Sharing out the kinetic energy in He₂H₆⁹⁺ as a hexagonal bipyramid

Nuclei 1–6 (charge 1) are at height z = 0, 0.5 from the z axis, at azimuths 0°, 60°, …, 300°; nucleus 7 (charge 2) is at (0,0,0.6); nucleus 8 (charge 2) is at (0,0,−0.6). They are held fixed. An electron in ℝ³, at distances r₁, …, r₈ from them, has H = −½Δ − 1/r₁ − … − 1/r₆ − 2/r₇ − 2/r₈ in atomic units. How well do fragments of fewer than 8 nuclei bound its ground energy E from below?

Bounds are rounded outwards (lower ones down, upper ones up). Gaps, and the percentages of them closed, come from the printed bounds.

The point group D₆h makes the sites within {1–6} and {7,8} equivalent. The distances are
site | to 1 | to 2 | to 3 | to 4 | to 5 | to 6 | to 7 | to 8
1 | 0 | 0.5 | 0.866 | 1 | 0.866 | 0.5 | 0.781 | 0.781
7 | 0.781 | 0.781 | 0.781 | 0.781 | 0.781 | 0.781 | 0 | 1.2

If H is an average of Hamiltonians with charges on fewer sites, E is at least the average of their ground energies, since H's ground state is a trial state for each of these fragments. If each fragment's weight is shared among its images under D₆h, it's enough to match the total charges 6 on {1–6} and 4 on {7,8}. Single atoms do best with charge 10 each and the weights 3/5 and 2/5, which gives E ≥ −50. For more sites, a search with linear programs picks weights, and charges in steps of 0.5. Beyond pairs it skips some sets of sites, favouring the most spread out. Pairs are certified in spheroidal coordinates, larger fragments by Birman–Schwinger.

With nearest-neighbour pairs:
−½Δ − 4.5/r₁ − 4.5/r₂ (sites 0.5 apart) ≥ −21.15, weight 2/9
−½Δ − 5/r₁ − 5/r₇ (sites 0.781 apart) ≥ −20.12, weight 5/9
−½Δ − 5.5/r₁ − 5.5/r₇ ≥ −23.34, weight 2/9
The charges add up: (2/9)(9) + (5/9)(5) + (2/9)(5.5) = 6 on {1–6}; (5/9)(5) + (2/9)(5.5) = 4 on {7,8}. So E ≥ −(2/9)(21.15) − (5/9)(20.12) − (2/9)(23.34) ≥ −21.07.

With all pairs:
−½Δ − 5/r₁ − 5/r₄ (sites 1 apart) ≥ −18.12, weight 3/5
−½Δ − 5/r₇ − 5/r₈ (sites 1.2 apart) ≥ −16.97, weight 2/5
The charges add up: (3/5)(10) = 6 on {1–6}; (2/5)(10) = 4 on {7,8}. So E ≥ −(3/5)(18.12) − (2/5)(16.97) ≥ −17.66.

With triples:
−½Δ − 3.5/r₁ − 3.5/r₃ − 3.5/r₅ (sites 0.866, 0.866, 0.866 apart) ≥ −16.12, weight 10/23
−½Δ − 2.5/r₁ − 3.5/r₇ − 3.5/r₈ (sites 0.781, 0.781, 1.2 apart) ≥ −13.60, weight 12/23
−½Δ − 3/r₁ − 4/r₇ − 4/r₈ ≥ −16.64, weight 1/23
The charges add up: (10/23)(10.5) + (12/23)(2.5) + (1/23)(3) = 6 on {1–6}; (12/23)(7) + (1/23)(8) = 4 on {7,8}. So E ≥ −(10/23)(16.12) − (12/23)(13.60) − (1/23)(16.64) ≥ −14.83.

With quadruples:
−½Δ − 2.5/r₁ − 2.5/r₃ − 2.5/r₅ − 1.5/r₇ (sites 0.866, 0.866, 0.781, 0.866, 0.781, 0.781 apart) ≥ −12.52, weight 2/13
−½Δ − 3/r₁ − 3/r₃ − 3/r₅ − 2/r₇ ≥ −16.21, weight 2/13
−½Δ − 2.5/r₁ − 2.5/r₄ − 2.5/r₇ − 2.5/r₈ (sites 1, 0.781, 0.781, 0.781, 0.781, 1.2 apart) ≥ −13.69, weight 9/13
The charges add up: (2/13)(7.5) + (2/13)(9) + (9/13)(5) = 6 on {1–6}; (2/13)(1.5) + (2/13)(2) + (9/13)(5) = 4 on {7,8}. So E ≥ −(2/13)(12.52) − (2/13)(16.21) − (9/13)(13.69) ≥ −13.90.

All 8 nuclei together, with 20 Sturmian shells each, give −13.3535 ≤ E ≤ −13.3519 in 2.1 s. Gaps are measured from −13.3519.
fragments | site sets tried | lower | gap/(−E) | previous gap closed | added time
atoms | 2 | −50 | 274% | – | –
nearest-neighbour pairs | 2 | −21.07 | 58% | 79% | 0.1 s
all pairs | 5 | −17.66 | 32% | 44% | 0.2 s
triples | 4 | −14.83 | 11% | 66% | 7.2 s
quadruples | 4 | −13.90 | 4.1% | 63% | 14 s

By weight, the chosen pairs are 1.08 apart, against 0.777 over all 28 pairs. Searching again without one pair and its equivalents takes −17.66 to −19.72 for {7,8} and −18.32 for {1,4}. The pair bound lets each fragment choose its own state, with these uncertified moments:
state | ⟨−½Δ⟩ | ⟨1/r⟩ at 1–6 | ⟨1/r⟩ at 7,8
{1,4}, charges 5, 5 | 11.0 | 2.91 | –
{7,8}, charges 5, 5 | 11.5 | – | 2.84
all 8 | 3.4 | 1.71 | 1.62
On average they pay 11.2 of kinetic energy for 28.9 of attraction, where the real state pays 3.4 for 16.8.